A moment bootstrap for the extended Hubbard model on a two-dimensional net with four-rings and four sites per cell at n = 1

Spin-½ electrons move on an infinite two-dimensional lattice with sites A, B, C and D in each cell. Each cell's bonds, with the far end's cell offset in brackets, are of five types:
  α: A–C, B–D
  β: A–D
  γ: B–C
  δ: B–C(1,0), C–B(1,1)
  ζ: C–B(0,1)
Coordination numbers are 2 for A and D, and 5 for B and C.

  H = Σ_bonds [−t T_ij + V q_i q_j] + Σ_sites (U/2) q_i²,

with T_ij = Σ_σ (c†_iσ c_jσ + h.c.) and q_i = n_i − 1. Here t = 1, V = 1 and U = 4. There is n = 1 electron per site, and e is the ground-state energy per site. Which families of operators raise the lower bound on e most?

Bounds on e are rounded outwards (lower ones down, upper ones up). Gaps and percentages come from the rounded bounds.

For any operators O_a, the matrix ⟨O_a† O_b⟩ is positive semidefinite. The expectation values (moments) of a ground state averaged over the symmetries of H, particle–hole included, obey this. So the least energy of all symmetric moments that do, and that have the given density, is a lower bound, which a sum of squares certifies. Sites are named by position, so B10 is site B of cell (1,0). The equations of motion
  [c↑(A00), H] = 4(n↓(A00) − ½) c↑(A00) − [c↑(C00) + c↑(D00)] + [q(C00) + q(D00)] c↑(A00),
  [c↑(B11), H] = −[c↑(C00) + c↑(C10) + c↑(C11) + c↑(D11) + c↑(C21)] + 4(n↓(B11) − ½) c↑(B11) + [q(C00) + q(C10) + q(C11) + q(D11) + q(C21)] c↑(B11)
suggest which O to try.

Positive density matrices on single bonds, kept throughout, give e ≥ −3.3773. At that optimum the amplitudes g = ⟨c†_i↑ c_j↑⟩ around site B have Σg² = 5 × 0.49968² ≈ 1.248, above Pauli's limit ⟨n↑⟩(1 − ⟨n↑⟩) = 0.500 × 0.500 ≈ 0.250. Operators are taken from windows: those of radius 0 to 3, counted in bonds, around the site A00 hold 1, 3, 7 and 18 sites. Taking as O every c_i and c†_i in the largest window gives −1.5322. That optimum has Σg² = 0.102² + 0.237² + 2 × 0.219² + 0.207² ≈ 0.205. The site is empty, spin up, spin down or doubly occupied with probabilities 0.191, 0.309, 0.309 and 0.191, for which Cauchy–Schwarz allows 0.309(√0.191 + √0.191)² ≈ 0.236. Adding b_iσ = (2n_i,−σ − 1)c_iσ gives −1.4691. With windows of radius 0, 1, 2 and 3 this bound is −3.3773, −2.9992, −1.5768 and −1.4691.

Upper bounds come from trial states. Uncorrelated sites, filled at random so as to minimize just the on-site terms, have energy 0. A Hartree–Fock state (local spins up to 0.36, hardly any net spin) gives e ≤ −0.8177. Separate strips holding 19/21 of the bonds, in matrix-product states of bond dimension 120, give e ≤ −0.8161. A gap is the distance from a lower bound to −0.8177, relative to the energy 0.8177 gained over the uncorrelated sites.

Each round now tries every remaining family and keeps the best. One-site operators fill the window of radius 3, and the others that of radius 2, which has 7 bonds. Here a pair i, j is a bond; a triple i, j, k is any three connected sites; l is two bonds from i; S is the spin. Adjoints and all spin components are included. The 4-site ρ is the density matrix of the sites A00 B00 C00 D00 and B00 C00 C10 B11. A ground state also has ⟨[H, O]⟩ = 0, which is tried for number-conserving O of low degree whose equation needs no new moments. Trials above a size limit were skipped. Each entry is the rise of the rounded lower bound, in percent of the distance 0.6514 from −1.4691 to the upper bound, and 0 stands for anything under 0.05.
family | new moments at first | round 1 | round 2 | round 3 | round 4 | round 5
{n_i, n_i², S_i, c†_i c_j} | 203 | 21.4 | 2.4 | 1.9 | 1.8 | 2.0
{c_i c_i, c_i c_j} | 63 | 0 | 0 | 0.1 | 0 | 0
q_i c_j | 129 | 48.3 | kept | kept | kept | kept
S_i c_j | 140 | 9.4 | 4.9 | 6.1 | kept | kept
c†_i c_j c_j | 122 | 0.2 | 1.3 | 1.9 | 1.1 | 0.9
{c†_i b_j, b†_i b_j} | 167 | 0 | 0 | 0 | 0 | 0
S_i b_j | 140 | 7.1 | 1.6 | 2.1 | not tried | not tried
q_i b_j | 129 | 16.4 | 3.3 | 1.8 | not tried | not tried
c†_i c_j c_k | 836 | 1.4 | 6.4 | kept | kept | kept
S_i c_l | 213 | 0.3 | 1.3 | not tried | not tried | not tried
4-site ρ | 520 | 27.0 | 6.2 | 4.1 | not tried | not tried
⟨[H, O]⟩ = 0 | 0 | no equations | 0.2 | 2.0 | 1.9 | kept
Once q_i c_j is in, the gain from c†_i c_j c_k grows from 1.4% to 6.4%. Once c†_i c_j c_k is in, the gain from ⟨[H, O]⟩ = 0 grows from 0.2% to 2.0%. Most of what 4-site ρ offered in round 1 is also supplied by q_i c_j. Most of what {n_i, n_i², S_i, c†_i c_j} offered in round 1 is also supplied by q_i c_j.

In the ladder each row adds to those above it. The last columns are some uncertified means at one optimum. Sums and limits use their unrounded values.
added | moments | largest matrix | seconds for this solve alone | lower bound | gap | q_i² on A and D | T_ij on α | T_ij on γ | T_ij on δ | T_ij on ζ | Σg² | its Cauchy–Schwarz limit
bonds only | 32 | 4 | <0.1 | −3.3773 | 313% | 0.482 | 1.999 | 1.999 | 1.999 | 1.999 | 1.248 | 0.250
c_i | 46 | 18 | <0.1 | −1.5322 | 87% | 0.140 | 0.947 | 0.407 | 0.876 | 0.828 | 0.205 | 0.236
b_i | 99 | 36 | <0.1 | −1.4691 | 80% | 0.353 | 0.823 | 0.458 | 0.908 | 0.850 | 0.204 | 0.250
q_i c_j | 228 | 50 | <0.1 | −1.1545 | 41% | 0.246 | 0.815 | 0.534 | 0.786 | 0.773 | 0.174 | 0.246
c†_i c_j c_k | 1160 | 128 | 2 | −1.1130 | 36% | 0.247 | 0.793 | 0.503 | 0.798 | 0.803 | 0.175 | 0.247
S_i c_j | 1341 | 142 | 2 | −1.0733 | 31% | 0.267 | 0.745 | 0.499 | 0.813 | 0.793 | 0.172 | 0.247
⟨[H, O]⟩ = 0 | 1341 | 142 | 2 | −1.0610 | 30% | 0.252 | 0.684 | 0.440 | 0.865 | 0.793 | 0.174 | 0.248
{n_i, n_i², S_i, c†_i c_j} | 1471 | 142 | 4 | −1.0480 | 28% | 0.250 | 0.655 | 0.461 | 0.889 | 0.797 | 0.179 | 0.247
A spin with five neighbours has Σ_j S_i·S_j ≥ −1.75. In the row 'q_i c_j', site B holds a spin with probability 0.560, which allows −0.980, yet the sum is −1.024. The later rows respect this to 0.01 at that site.

From the bound −1.0480 after round 5, leaving out q_i c_j costs 0.1209; c_i costs 0.0674; b_i costs 0.0401; c†_i c_j c_k costs 0.0394; S_i c_j costs 0.0381; ⟨[H, O]⟩ = 0 costs 0.0139; {n_i, n_i², S_i, c†_i c_j} costs 0.0130.

The gap 0.2303 of the best bound splits among the terms of H by the difference of their uncertified means:
term | coefficient per site | mean in the bound | in the best trial state | part of the gap
q_i² on A and D | 1 | 0.2496 | 0.2459 | −0.0037
q_i² on B and C | 1 | 0.4446 | 0.3454 | −0.0992
T_ij on α bonds | −0.5 | 0.6550 | 0.7992 | −0.0721
q_i q_j on α bonds | 0.5 | −0.1104 | −0.0798 | 0.0153
T_ij on β bonds | −0.25 | 1.3178 | 1.0103 | 0.0769
q_i q_j on β bonds | 0.25 | −0.1711 | −0.1276 | 0.0109
T_ij on γ bonds | −0.25 | 0.4608 | 0.4559 | 0.0012
q_i q_j on γ bonds | 0.25 | −0.1997 | −0.0260 | 0.0434
T_ij on δ bonds | −0.5 | 0.8894 | 0.6929 | 0.0983
q_i q_j on δ bonds | 0.5 | −0.2425 | −0.0600 | 0.0913
T_ij on ζ bonds | −0.25 | 0.7974 | 0.6928 | 0.0262
q_i q_j on ζ bonds | 0.25 | −0.2271 | −0.0600 | 0.0418

Result: −1.0480 ≤ e ≤ −0.8177, a gap of 28%.